Quantum bond vibrations in a C₁₇H₁₃⁻ skeleton with two six-membered rings and one seven-membered ring

In a Su–Schrieffer–Heeger model without Coulomb terms, 18 π electrons in all, each of spin ½, move on 17 carbon atoms, bonded along 1–2–3–4–5–6–1, 4–11–12–13–14–15–16–17–12, 5–7–8–9–10–11. The one-electron matrix h has −t on each of the 19 bonds, and each t is the coordinate of its own untruncated oscillator, with the potential (t − 1)²/κ and the quantum ω. In units of an unstrained bond's hopping, κ = 0.6 and ω = 0.2. Enclose the ground energy E, counted from the free oscillators' zero-point energy.

Bounds are rounded outwards (lower ones down, upper ones up), and both terms of a bond's energy are rounded so as to lower it. The tables' gaps come from the printed numbers.

At t = 1, det(x + h) = (x − 1)²(x + 1)²(x¹³ − 17x¹¹ + 111x⁹ − 351x⁷ − 2x⁶ + 554x⁵ + 14x⁴ − 397x³ − 28x² + 92x + 16). The occupied Hückel levels are −2.400, −2.062, −1.694, −1.512, −1.173, −1.000, −1.000, −0.724, 0.192, which before rounding give −22.748. A Lewis structure that doubles 2–3, 4–11, 5–6, 7–8, 9–10, 12–17, 13–14, 15–16, at t = 1.6, gives E ≤ −8·2.6 = −20.8.

At any geometry the electrons' energy is at least −tr|X| + μ, with X = h − μ, and tr|X| ≤ tr(A + XA⁻¹X)/2 for every matrix A > 0. That is quadratic in the t's, so H lies above a set of softened harmonic oscillators. For μ = 0 and a diagonal A, each atom adds −A/2. A bond gains −ct², with c the mean of 1/A on its two atoms, and its ground energy is −c/(1 − κc) + (ω/2)(√(1 − κc) − 1).
A = 2.1, as in McClelland's bound, gives E ≥ −17·1.05 − 19(0.6667 + 0.0155) = −30.8118. Better, take A = 2 on the 13 atoms with two bonds and 2.4 on the four atoms with three bonds:
ten bonds of type 2–2: c = 1/2, 1 − κc = 7/10, energy −0.7143 − 0.0164
six bonds of type 2–3: c = 11/24, 1 − κc = 29/40, energy −0.6322 − 0.0149
three bonds of type 3–3: c = 5/12, 1 − κc = 3/4, energy −0.5556 − 0.0134
So E ≥ −(13·2 + 4·2.4)/2 − 10·0.7307 − 6·0.6471 − 3·0.569 = −30.6966.

From above, relaxing the bonds to t = 1 + κp, with p the bond order, moves the levels to −3.19, −2.83, −2.35, −2.04, −1.57, −1.42, −1.37, −1.04, 0.20, at an elastic cost of 4.241. From the unrounded levels, that determinant gives E ≤ −26.965, and mixing in states with one phonon and one electron–hole pair gives E ≤ −27.082 (30 ms). The unrounded levels' HOMO–LUMO gap goes from 0.335 to 0.630. The tables give upper minus lower bound relative to the upper bound's gain over Hückel, here 4.334. The choice A = |X|, with μ at the Fermi level, makes the inequality exact at one geometry. At the relaxed one its diagonal is 1.84, 1.84, 1.80, 2.08, 2.09, 1.80, 1.70, 1.81, 1.72, 1.77, 1.96, 2.14, 1.79, 1.88, 1.82, 1.88, 1.79. The first two rows are worked above, and each later bound is a separate certificate with a full matrix A.
A | E ≥ | gap
a number | −30.8118 | 86%
by number of bonds | −30.6966 | 83%
|X| with every t ≈ 1.36 | no bound: the oscillators are unstable | undefined
|X| at the relaxed geometry | −27.613 | 12%
optimized (20 ms) | −27.530 | 10%

At the relaxed geometry the comparison potential touches the true one and is convex, so for classical nuclei that geometry is the global minimum (to 10⁻⁶ in energy). The optimized A leaves frequencies of 0.48 to 0.85 times ω. Against the determinant it loses 0.565, 8.5% of that in the potential's minimum and 91.5% in zero-point energy, while the phonon admixture gains 0.117. Uncertified:
bonds | Hückel p | relaxed t | mean t in the lower bound
1–2 | 0.69 | 1.42 | 1.39
1–6 | 0.61 | 1.36 | 1.38
2–3 | 0.61 | 1.37 | 1.38
3–4 | 0.65 | 1.40 | 1.38
4–5 | 0.55 | 1.33 | 1.31
4–11 | 0.36 | 1.21 | 1.23
5–6 | 0.64 | 1.41 | 1.37
5–7 | 0.40 | 1.20 | 1.25
7–8 | 0.76 | 1.49 | 1.44
8–9 | 0.54 | 1.28 | 1.31
9–10 | 0.65 | 1.42 | 1.39
10–11 | 0.61 | 1.36 | 1.34
11–12 | 0.47 | 1.28 | 1.27
12–13, 12–17 | 0.57 | 1.34 | 1.34
13–14, 16–17 | 0.69 | 1.42 | 1.41
14–15, 15–16 | 0.65 | 1.39 | 1.38

one change | range of relaxed t | E ≥, relaxed A | E ≥, optimized A | E ≤ | gap
ω = 0.03 | as above | −27.063 | −27.060 | −26.985 | 1.8%
ω = 0.3 | as above | −27.937 | −27.780 | −27.130 | 15%
ω = 0.5 | as above | −28.583 | −28.247 | −27.214 | 23%
ω = 1 | as above | −30.201 | −29.297 | −27.377 | 41%
κ = 0.1 | 1.04 to 1.08 | −23.574 | −23.569 | −23.473 | 13%
κ = 0.2 | 1.07 to 1.16 | −24.391 | −24.376 | −24.197 | 12%
κ = 0.3 | 1.11 to 1.24 | −25.201 | −25.173 | −24.919 | 12%
κ = 1.2 | 1.32 to 2.06 | unstable | −32.175 | −31.408 | 8.9%
κ = 1.5 | 1.37 to 2.36 | unstable | −34.493 | −33.579 | 8.4%